Order of two Bloch levels at Γ in a hexagonal lattice with space group P6/m

A particle in the infinite continuum has H = −∇² + V, with

V = −0.4 C₁ + 0.1 C₂
C₁ = [cos x + cos y + cos(x − y)] cos z
C₂ = cos(3x − y) + cos(2x − 3y) + cos(x + 2y)

The coordinates are the phases bᵢ·r of the cell's reciprocal basis, so ∇² = ∂x² + ∂x∂y + ∂y² + 0.5∂z², with energies in units of ħ²b₁²/2m. Reciprocal vectors G = (h, j, l) have integer entries, and |G|² = h² + hj + j² + 0.5l².

At Bloch vector k = (0, 0, 0), sector A is even under (x, y, z) → (−x, −y, −z) and (−x + y, −x, −z). Sector B is even under (y, −x + y, z), and odd under (−x + y, −x, −z). Bound their lowest levels, E_A and E_B, and Δ = E_B − E_A.

Bounds are rounded outwards (lower ones down, upper ones up), and each term in a sum's upper bound is rounded up. Percentages and bounds on Δ come from the printed numbers.

Term by term V ≥ −(0.4×3 + 0.1×3) = −1.5, and subdividing the cell proves V ≥ v = −0.97.

Sector A has symmetrized waves of kinetic energy 0, 0.5, 1, …, of which three are needed.

function | kinetic energy t | mean square
f₁ = 1 | 0 | 1
f₂ = [cos x + cos y + cos(x − y)] cos z | 1.5 | 3/4
f₃ = cos(3x − y) + cos(2x − 3y) + cos(x + 2y) | 7 | 3/2

C₁f₁ = f₂
C₂f₁ = f₃
Vf₁ = −0.4 f₂ + 0.1 f₃

So f₁ has energy θ = 0, and squared couplings (after normalization) w₂ = 0.4²×(3/4) = 0.12 and w₃ = 0.1²×(3/2) = 0.015. W = V − v is nonnegative with mean 0.97 in f₁, so Cauchy–Schwarz gives W ≥ |Wf₁⟩⟨Wf₁|/⟨f₁, Wf₁⟩ (Aronszajn). This rank-one term lifts the lowest level of −∇² + v from −0.97 to at least E, for any E between that and the next level, −0.47, at which Σ w/(t + v − E) ≤ 0.97²/(E + 0.97) − 0.97. At E = −0.48 the left side is 0.12/1.01 + 0.015/6.51 ≤ 0.119 + 0.003 = 0.122 and the right is at least 0.95, so E_A ≥ −0.48. V averages 0 in f₂, so f₁ + u f₂ has energy (−0.6 u + 1.125 u²)/(1 + 0.75 u²), and u = 0.25 gives E_A ≤ −0.07.

Sector B starts at t = 0.5, 1.5, 2, …, of which three are needed.

function | t | mean square
g₁ = sin z | 0.5 | 1/2
g₂ = [cos x + cos y + cos(x − y)] sin 2z | 3 | 3/4
g₃ = [cos(3x − y) + cos(2x − 3y) + cos(x + 2y)] sin z | 7.5 | 3/4

C₁g₁ = (1/2) g₂
C₂g₁ = g₃
Vg₁ = −0.2 g₂ + 0.1 g₃

Here θ = 0.5, and w₂ = 0.2²×(3/2) = 0.06 and w₃ = 0.1²×(3/2) = 0.015. Now W has mean 0.97, and E = 0.46 lies between −0.47 and 0.53. The sum is 0.06/1.57 + 0.015/6.07 ≤ 0.0383 + 0.0025 = 0.0408, against 0.97²/0.93 − 0.97 ≥ 0.0417, so E_B ≥ 0.46. V averages 0 in g₂, so g₁ + u g₂ has energy (0.5 − 0.6 u + 4.5 u²)/(1 + 1.5 u²), and u = 0.079 gives E_B ≤ 0.477.

So far 0.53 ≤ Δ ≤ 0.957, which already puts A lower. Now let P project on a sector's n functions of least kinetic energy, listed above or not. Ritz's upper bound ignores the rest. Schur's lower bound keeps the couplings to them, but lowers V to −0.97 among them. Aronszajn's lowers W = V + 0.97 ≥ 0 to WP(PWP)⁻¹PW, and also bounds the second level, which Temple's inequality needs.

sector | n | Ritz (upper) | Schur | Aronszajn | Temple | (upper − best lower)/splitting | time
A | 1 | 0.00 | −0.48 | −0.48 | no bound | 86% | 4 ms
A | 3 | 0.00 | −0.20 | −0.15 | −0.51 | 27% | 5 ms
A | 7 | −0.0844 | −0.0879 | −0.0878 | −0.1352 | 0.61% | 5 ms
A | 16 | −0.087197 | −0.087277 | −0.087276 | −0.089277 | 0.014% | 6 ms
A | 36 | −0.087254 | −0.087272 | −0.087271 | −0.087835 | 0.0030% | 8 ms
A | 80 | −0.08726987 | −0.08726991 | −0.08726991 | −0.08727184 | 7.1×10⁻⁶% | 17 ms
B | 1 | 0.500 | 0.459 | 0.460 | −2.001 | 7.1% | 4 ms
B | 3 | 0.500 | 0.458 | 0.461 | 0.410 | 7.0% | 4 ms
B | 7 | 0.4756 | 0.4729 | 0.4729 | 0.4576 | 0.48% | 5 ms
B | 18 | 0.473320 | 0.473307 | 0.473307 | 0.473160 | 0.0023% | 6 ms
B | 40 | 0.47330851 | 0.47330829 | 0.47330829 | 0.47330371 | 3.9×10⁻⁵% | 9 ms

Hence 0.56057816 ≤ Δ ≤ 0.56057842, and A is lower. Among all the levels at this k (uncertified), E_A is band 1 and E_B is band 3.

First-order perturbation theory gives Δ = 0.5. Second order gives 0 − 0.12/1.5 − 0.015/7 ≈ −0.082143 for A, which is provably too high, by about 0.91% of |Δ|. For B it gives 0.5 − 0.06/2.5 − 0.015/7 ≈ 0.473857, which is provably too high, by about 0.098% of |Δ|.

Against E_B ≈ 0.473308, at n = 7 the Ritz value, 0.475562, is 0.002254 too high and the Schur bound, 0.472914, is 0.000394 too low. The omitted part of the state has mean kinetic energy 7.4 and mean potential 0.07 (uncertified), where the bound assumes −0.97. Giving every omitted function the least of their kinetic energies, 5, makes the Schur bound 0.471100, which multiplies its error by 5.6. Using the floor −1.5 instead makes the Schur bound 0.472654, which multiplies its error by 1.7.